Cluster expansion of a lattice gas on the simple cubic lattice: how to share the energy among clusters

The infinite simple cubic lattice consists of the integer points (x, y, z), with metric R² = x² + y² + z². Each site has an occupation n = 0 or 1, and H = Σ V nᵢnⱼ + Σ W nᵢnⱼnₖ − Σ μ nᵢ, counting each pair once, with couplings labelled by symmetry class. W acts on every image of the right triangle (0,0,0), (1,0,0), (0,1,0) (12 per site).

class | R² | example | pairs per site
1 | 1 | (0,0,0) to (1,0,0) | 3
3 | 3 | (0,0,0) to (1,1,1) | 4

Bound the ground-state energy per site, E₀, for (V₁, V₃, W, μ) = (2, 2, 1, 44), (5, −1, 1, 6) and (4, −2, 1, 15).

With spatial averages θ = ⟨n⟩, P = ⟨nᵢnⱼ⟩ and T = ⟨nᵢnⱼnₖ⟩, the energy per site is E = 3V₁P₁ + 4V₃P₃ + 12WT − μθ. If a cluster's energy ε averages to E over its symmetry images, then E₀ ≥ min ε. Equal shares divide each coefficient by the number of such terms in the cluster. Optimized shares, from a linear program, move weight between terms that are congruent under the lattice's symmetries. Consistent marginals also allow differences of congruent products that are not in H, which average to zero too. Every bound is checked exactly on all states. The clusters need not be nested, and a site's letter also stands for its value.

sites | cluster | terms in θ, P₁, P₃, T | states up to symmetry
8 | a (0,0,0), b (1,0,0), c (0,1,0), d (1,1,0), e (0,0,1), f (1,0,1), g (0,1,1), k (1,1,1) | 8, 12, 4, 24 | 22
10 | a (0,0,−1), b (1,0,−1), c (0,−1,0), d (1,−1,0), e (0,0,0), f (1,0,0), g (0,1,0), k (1,1,0), l (0,0,1), m (1,0,1) | 10, 13, 8, 24 | 123
12 | a (0,0,0), b (1,0,0), c (2,0,0), d (0,1,0), e (1,1,0), f (2,1,0), g (0,0,1), k (1,0,1), l (2,0,1), m (0,1,1), o (1,1,1), p (2,1,1) | 12, 20, 8, 44 | 378
13 | a (−1,0,−1), b (0,0,−1), c (0,1,−1), d (−1,−1,0), e (0,−1,0), f (−1,0,0), g (0,0,0), k (1,0,0), l (0,1,0), m (1,1,0), o (0,−1,1), p (0,0,1), r (1,0,1) | 13, 18, 12, 36 | 828

The 8-site cluster can be checked by hand. The table below lists its states up to symmetry, with their sums of the terms in θ, P₁, P₃, T, and their energies.
For (2, 2, 1, 44), equal shares for (θ, P₁, P₃, T) are (−11/2, 1/2, 2, 1/2), which gives ε₁ ≥ −45/2.
For (5, −1, 1, 6), equal shares are (−3/4, 5/4, −1, 1/2), which gives ε₂ ≥ −3.
For (4, −2, 1, 15), equal shares are (−15/8, 1, −2, 1/2), which gives ε₃ ≥ −19/2.

abcdefgk | sums of its terms | 2ε₁ | 4ε₂ | 8ε₃
00000000 | 0, 0, 0, 0 | 0 | 0 | 0
00000001 | 1, 0, 0, 0 | −11 | −3 | −15
00000011 | 2, 1, 0, 0 | −21 | −1 | −22
00000110 | 2, 0, 0, 0 | −22 | −6 | −30
00000111 | 3, 2, 0, 1 | −30 | 3 | −25
00001111 | 4, 4, 0, 4 | −36 | 16 | −12
00010110 | 3, 0, 0, 0 | −33 | −9 | −45
00010111 | 4, 3, 0, 3 | −38 | 9 | −24
00011000 | 2, 0, 1, 0 | −18 | −10 | −46
00011001 | 3, 1, 1, 0 | −28 | −8 | −53
00011011 | 4, 3, 1, 2 | −35 | 3 | −44
00011110 | 4, 2, 1, 1 | −37 | −4 | −56
00011111 | 5, 5, 1, 6 | −40 | 18 | −27
00111100 | 4, 2, 2, 0 | −34 | −10 | −76
00111101 | 5, 4, 2, 3 | −40 | 3 | −63
00111111 | 6, 7, 2, 10 | −41 | 29 | −26
01101001 | 4, 0, 0, 0 | −44 | −12 | −60
01101011 | 5, 3, 1, 3 | −45 | 2 | −55
01101111 | 6, 6, 2, 8 | −44 | 20 | −42
01111110 | 6, 6, 3, 6 | −42 | 12 | −66
01111111 | 7, 9, 3, 15 | −41 | 42 | −21
11111111 | 8, 12, 4, 24 | −36 | 68 | 8

For (2, 2, 1, 44), take vacancies only at (0,0,0), (1,1,0), (1,0,1), with periods (2,0,0), (0,2,0), (0,0,2) (8-site cell, space group Pm-3m). Its moments (θ, P₁, P₃, T) are (5/8, 1/4, 1/4, 1/8), so E₀ ≤ −45/2. The table gives a lowest state of each cluster under equal shares, and its lower bounds. Gaps, in brackets, are relative to the ordering energy (a uniformly random configuration’s energy minus this one’s), −17 + 45/2 = 11/2. Consistent marginals gain nothing over optimized shares on these clusters. An entry “same” repeats the bound to its left.

sites | lowest state | equal | optimized
8 | 01101011 | −45/2 | same
10 | 1111001111 | −1648/65 (52%) | −68/3 (3.0%)
12 | 101101101101 | −4084/165 (41%) | −45/2
13 | 1111110111111 | −320/13 (38%) | −68/3 (3.0%)

So E₀ = −45/2. On 10 sites equal shares pick 1111001111, which, averaged over the cluster's symmetries, gives ⟨ae⟩ = 0 but ⟨ab⟩ = 1, although these are congruent.

For (5, −1, 1, 6), take particles only where x + y + z ≡ 0 mod 2 (2-site cell, rock-salt order). Its moments are (1/2, 0, 0, 0), so E₀ ≤ −3. Gaps, in brackets, are relative to the ordering energy, 5/4 + 3 = 17/4. Consistent marginals gain nothing over optimized shares on these clusters.

sites | lowest state | equal | optimized
8 | 01101001 | −3 | same
10 | 0110001001 | −22/5 (33%) | −3
12 | 010101101010 | −3 | same
13 | 1011001001101 | −42/13 (5.4%) | −3

So E₀ = −3. On 10 sites equal shares pick 0110001001, which gives ⟨e⟩ = 0 but ⟨a⟩ = 1/2.

For (4, −2, 1, 15), take particles only where y + z ≡ 0 mod 2 (2-site cell, space group P4/mmm). Its moments are (1/2, 1/6, 1/2, 0), so E₀ ≤ −19/2. Gaps, in brackets, are relative to the ordering energy, −5 + 19/2 = 9/2. Consistent marginals gain nothing over optimized shares on these clusters.

sites | lowest state | equal | optimized
8 | 00111100 | −19/2 | same
10 | 1111001111 | −212/13 (151%) | −19/2
12 | 010010101101 | −97/10 (4.4%) | −19/2
13 | 0111010101110 | −464/39 (53%) | −19/2

So E₀ = −19/2.

The linear programs for the two largest clusters took 0.2 s on 12 sites and 0.4 s on 13 sites.